The one-dimensional soft-Coulomb model of H₅²⁺

Three electrons on a continuous line repel by w(r) = 1/√(r² + 1), in atomic units. Fixed nuclei of charges 1, 1, 1, 1 and 1 at x = −4, −2, 0, 2 and 4 attract each with v(x) = −1/√((x + 4)² + 1) − 1/√((x + 2)² + 1) − 1/√(x² + 1) − 1/√((x − 2)² + 1) − 1/√((x − 4)² + 1). E is the lowest doublet, and E′ the lowest quartet. Nuclear repulsion is not included.

Bounds, including those on v, orbital energies and Onsager's cost, are rounded outwards (lower ones down, upper ones up). Gaps and the percentage recovered come from the printed numbers.

Cutting the line at ±11 with Neumann conditions can only lower E, and v ≥ −0.486 outside. With one, two or three electrons out there, their repulsion dropped and the rest bounded as below, the energy is at least −3.961 − 0.486 = −4.447, −2.217 − 2 × 0.486 = −3.189 or −3 × 0.486 = −1.458. So a lower bound for |x| < 11 holds on the whole line, up to −4.447.

At the nuclei, v(0) = −1/√17 − 1/√5 − 1 − 1/√5 − 1/√17 = −2.379, v(2) = −1/√37 − 1/√17 − 1/√5 − 1 − 1/√5 = −2.301 and v(4) = −1/√65 − 1/√37 − 1/√17 − 1/√5 − 1 = −1.978. Inside the cuts, orbitals 1 to 5 have energies of at least −2.217, −1.999, −1.755, −1.486, −1.215. Dropping w gives E ≥ −2 × 2.217 − 1.999 = −6.433.

Onsager: w is positive definite, so the three electrons with countercharges 0.4, 0.7, 0.6, 0.7 and 0.4 at −4, −2, 0, 2 and 4 have energy ≥ 0, self-terms included. In place of their repulsion, v becomes −0.6/√((x + 4)² + 1) − 0.3/√((x + 2)² + 1) − 0.4/√(x² + 1) − 0.3/√((x − 2)² + 1) − 0.6/√((x − 4)² + 1), at a cost of ½(3 + 0.4² + 0.7² + 0.6² + 0.7² + 0.4²)w(0) + 1.4w(2) + 0.97w(4) + 0.56w(6) + 0.16w(8) ≤ 3.304. The new levels inside the cuts give E ≥ −2 × 0.885 − 0.786 − 3.304 = −5.860, recovering 48% of w's effect (about 1.20).

A preliminary trial state gives E ≤ −5.23. Bazley's inequality w ≥ P[P(w + c)⁻¹P]⁻¹P − c holds for any projection P and shift c > 0. If P keeps the orbital products with energy under the cutoff −5.23 + 3c, all others stay at or above −5.23, and a finite matrix gives the bound. Projected singly, the pairs in the orbitals (1,1,2), even or odd under exchange, would trade means for harmonic means:
pair | number | ⟨w⟩ | 1/⟨1/(w + 0.1)⟩ − 0.1
(1,1) even | 1 | 0.594 | 0.498
(1,2) odd | 1.5 | 0.470 − 0.140 ≈ 0.330 | 0.293
(1,2) even | 0.5 | 0.470 + 0.140 ≈ 0.610 | 0.517
First order is about −6.433 + 0.594 + 1.5 × 0.330 + 0.5 × 0.610 ≈ −5.039. The cutoff −4.93 keeps 35 doublets and gives −5.239. The best trial state's main configurations in the first eight orbitals have these uncertified weights.
orbitals | energy | in that matrix's lowest state | in the best trial state
(1,1,2) | −2 × 2.217 − 1.999 = −6.433 | 0.6937 | 0.6786
(1,2,3) | −2.217 − 1.999 − 1.755 = −5.971 | 0.1937 | 0.1997
(1,1,4) | −2 × 2.217 − 1.486 = −5.920 | 0.0783 | 0.0810
(1,3,4) | −2.217 − 1.755 − 1.486 = −5.458 | 0.0134 | 0.0148
(2,3,3) | −1.999 − 2 × 1.755 = −5.509 | 0.0084 | 0.0091
(1,2,5) | −2.217 − 1.999 − 1.215 = −5.431 | 0.0053 | 0.0058
(2,2,4) | −2 × 1.999 − 1.486 = −5.484 | 0.0032 | 0.0033
all others | – | 0.0040 | 0.0077

Rayleigh–Ritz with walls at ±11 gives upper bounds, and gaps are relative to w's effect, 1.20.
c | cutoff | Neumann states | lower | upper | gap | time
0.1 | −4.93 | 35 | −5.2390 | −5.2308 | 0.68% | 30 ms
0.3 | −4.33 | 86 | −5.2359 | −5.2335 | 0.20% | 40 ms
0.7 | −3.13 | 294 | −5.23470 | −5.23404 | 0.055% | 70 ms
1.5 | −0.73 | 1229 | −5.23429 | −5.23418 | 0.0092% | 0.69 s
So −5.23429 ≤ E ≤ −5.23418. The trial state has ⟨Σw⟩ ≈ 1.02 and largest natural occupations 1.858, 0.998, 0.129, 0.012, with 0.43, 0.72, 0.70, 0.72 and 0.43 electrons nearest to x = −4, −2, 0, 2 and 4.

The same method encloses the other state.
state | bound without w (inside the cuts) | main orbitals and weight | lower | upper | minus E
lowest quartet | −5.971 | (1,2,3), 88% | −5.073709 | −5.073667 | [0.160471, 0.160623]

Moving the five nuclei gives:
spacings | nuclear repulsion | that plus E | E′ − E
1, 1, 1, 1 | 4w(1) + 3w(2) + 2w(3) + w(4) = 5.0451 | [−1.85683, −1.85643] | [0.68752, 0.68813]
1.5, 1.5, 1.5, 1.5 | 4w(1.5) + 3w(3) + 2w(4.5) + w(6) = 3.7657 | [−2.18200, −2.18141] | [0.33623, 0.33704]
2, 2, 2, 2 | 4w(2) + 3w(4) + 2w(6) + w(8) = 2.969294 | [−2.26500, −2.26488] | [0.160471, 0.160623]
2.5, 2.5, 2.5, 2.5 | 4w(2.5) + 3w(5) + 2w(7.5) + w(10) = 2.4377 | [−2.25964, −2.25931] | [0.07627, 0.07678]
3.5, 3.5, 3.5, 3.5 | 4w(3.5) + 3w(7) + 2w(10.5) + w(14) = 1.7840 | [−2.17262, −2.17246] | [0.01799, 0.01827]
So along this path the total has a local minimum between (1.5, 1.5, 1.5, 1.5) and (2.5, 2.5, 2.5, 2.5).